Ground-state bootstrap of a star of quartic oscillators

On the whole of ℝ⁴, with ħ = 1, H = ½(p_x² + p_y² + p_z² + p_w²) + V and
  V = (x² + y² + z² + w²) + 0.1(x⁴ + y⁴ + z⁴ + w⁴) + [(x² − w²)² + (x² − y²)² + (x² − z²)²].
Bound the ground energy E₀ on both sides.

Bounds, including derived ones, are rounded outwards (lower ones down, upper ones up). Widths, growth factors and percentages come from the printed numbers, and keep two significant digits.

Expanded, V = 3.1x⁴ − 2x²y² − 2x²z² − 2x²w² + 1.1y⁴ + 1.1z⁴ + 1.1w⁴ + x² + y² + z² + w². The ground state is invariant under w → −w, z → −z, y → −y, x → −x, (z, w) → (w, z) and (y, z) → (z, y). The partial derivatives of V are
  V_x = 12.4x³ − 4xy² − 4xz² − 4xw² + 2x
  V_y = −4x²y + 4.4y³ + 2y
  V_z = −4x²z + 4.4z³ + 2z
  V_w = −4x²w + 4.4w³ + 2w
Stationarity, ⟨[H, O]⟩ = 0, gives
  O = xp_x: ⟨p_x²⟩ = 12.4⟨x⁴⟩ − 4⟨x²y²⟩ − 4⟨x²z²⟩ − 4⟨x²w²⟩ + 2⟨x²⟩
  O = yp_y: ⟨p_y²⟩ = −4⟨x²y²⟩ + 4.4⟨y⁴⟩ + 2⟨y²⟩
So E₀ = ⟨ε⟩, with ε = 9.3x⁴ − 6x²y² − 6x²z² − 6x²w² + 3.3y⁴ + 3.3z⁴ + 3.3w⁴ + 2x² + 2y² + 2z² + 2w².

Every state has ⟨O†O⟩ ≥ 0, and the ground state also has ⟨O†[H, O]⟩ ≥ 0, as O cannot lower its energy. For O = ∂_x + W, with a polynomial W, these are ⟨P⟩ ≥ 0 and ⟨N⟩ ≥ 0, where
  P = xV_x + W² − W_x, N = ½V_xx − 2WV_x + 0.5|∇W|², and likewise in the other variables.

From below:
  O = ∂_x + 1.5x: P₁ = 12.4x⁴ − 4x²y² − 4x²z² − 4x²w² + 4.25x² − 1.5
  O = ∂_y + 1.5y: P₂ = −4x²y² + 4.4y⁴ + 4.25y² − 1.5
  O = ∂_z + 1.5z: P₃ = −4x²z² + 4.4z⁴ + 4.25z² − 1.5
  O = ∂_w + 1.5w: P₄ = −4x²w² + 4.4w⁴ + 4.25w² − 1.5
  ε − 0.5P₁ − 0.5P₂ − 0.5P₃ − 0.5P₄ = 3.1x⁴ − 2x²y² − 2x²z² − 2x²w² + 1.1y⁴ + 1.1z⁴ + 1.1w⁴ − 0.125x² − 0.125y² − 0.125z² − 0.125w² + 3
This equals 2.8 + vᵀGv, where the positive pivots of G's Gaussian elimination show that it is a sum of squares:
  v = (w², z², y², x², 1), G = [1.1, 0, 0, −1, −0.0625; 0, 1.1, 0, −1, −0.0625; 0, 0, 1.1, −1, −0.0625; −1, −1, −1, 3.1, −0.0625; −0.0625, −0.0625, −0.0625, −0.0625, 0.2], pivots ≈ 1.1, 1.1, 1.1, 0.37, 0.044
Hence E₀ ≥ 2.8.

From above:
  O = ∂_x + 4.7x: N₅ = −116.56x⁴ + 37.6x²y² + 37.6x²z² + 37.6x²w² − 0.2x² − 2y² − 2z² − 2w² + 12.045
  O = ∂_y + 2.9y: N₆ = 23.2x²y² − 25.52y⁴ − 2x² − 5y² + 5.205
  O = ∂_z + 2.9z: N₇ = 23.2x²z² − 25.52z⁴ − 2x² − 5z² + 5.205
  O = ∂_w + 2.9w: N₈ = 23.2x²w² − 25.52w⁴ − 2x² − 5w² + 5.205
  −ε − 0.15N₅ − 0.26N₆ − 0.26N₇ − 0.26N₈ = 8.184x⁴ − 5.672x²y² − 5.672x²z² − 5.672x²w² + 3.3352y⁴ + 3.3352z⁴ + 3.3352w⁴ − 0.41x² − 0.4y² − 0.4z² − 0.4w² − 5.86665
This equals −6.5 + vᵀGv:
  v = (w², z², y², x², 1), G = [3.3352, 0, 0, −2.836, −0.2; 0, 3.3352, 0, −2.836, −0.2; 0, 0, 3.3352, −2.836, −0.2; −2.836, −2.836, −2.836, 8.184, −0.205; −0.2, −0.2, −0.2, −0.205, 0.63335], pivots ≈ 3.3, 3.3, 3.3, 0.95, 0.059
Hence E₀ ≤ 6.5.

Give weight 1 to x, y, z and w and weight 2 to each momentum. Both conditions, for all O up to a total weight, and stationarity, for products of two such O, form a semidefinite program in the moments. Its least and greatest ⟨H⟩ bound E₀, and its duals are checked exactly. The width between the bounds is relative to the zero-point energy, E₀ − min V ≈ 3.70.

constraints | free moments | lower | upper | width | seconds
⟨V⟩ with position moments only | 6 | 0 | none | — | 0.03
weight 2, without ⟨O†[H, O]⟩ ≥ 0 | 6 | 2.87 | none | — | 0.1
weight 2 (19 operators) | 6 | 2.87 | 6.45 | 0.97 | 0.1
weight 3 (55 operators) | 15 | 3.6923 | 3.81 | 0.032 | 0.4
weight 4 (140 operators) | 31 | 3.70144 | 3.7040 | 6.9×10⁻⁴ | 2
weight 5 (316 operators) | 61 | 3.7016168 | 3.701630 | 3.6×10⁻⁶ | 4
weight 6 (660 operators) | 112 | 3.70161866 | 3.70161875 | 2.4×10⁻⁸ | 27

Trial states give E₀ ≤ 3.712 (Hartree product) and E₀ ≤ 3.70161947 (15 oscillator states a variable). The bootstrap's upper bound passes the first at weight 4.

With constraints left out at weight 4, each bound's distance from the opposite end of the best interval, [3.70161866, 3.70161875], grows by the factor in brackets:

restriction | lower | upper
momenta appear in no product | 3.679 (×130) | 6.45 (×1200)
no O above weight 2 mixes three variables | 3.70144 (×1.0) | 3.7044 (×1.2)
⟨O†O⟩ only without momenta | 3.00 (×3900) | 3.94 (×100)
⟨O†O⟩ only to weight 3 | 3.6934 (×46) | 3.737 (×15)
no O of weight 4 acts on y, z or w | 3.6934 (×46) | 3.783 (×34)

The same constraints bound other means. The further columns are uncertified.

mean of | certified at weight 4 | a loose optimum at weight 2, without ⟨O†[H, O]⟩ ≥ 0 | Hartree product state
x² | [0.2103, 0.2117] | 0.34 | 0.21
y² | [0.24794, 0.24851] | 0.34 | 0.25
x²y² | [0.05574, 0.05634] | 0.12 | 0.051
z²w² | [0.06173, 0.06223] | 0.12 | 0.061
x⁴ | [0.11921, 0.11962] | 0.12 | 0.12
p_x² | [1.2290, 1.2318] | 0.73 | 1.24

The variance of x is at least 0.21, so the dipole sum rule makes its polarizability at least 4 × 0.21² ≥ 0.176. A Gaussian with variances 0.2, 0.24, 0.24 and 0.24 gives E₀ ≤ 3.7618, above the best upper bound by 1.6% of the zero-point energy. The harmonic approximation min V + ½Σω, with min V ≈ 0 and ω ≈ 1.41, 1.41, 1.41, 1.41, gives 2.82, which is provably too low.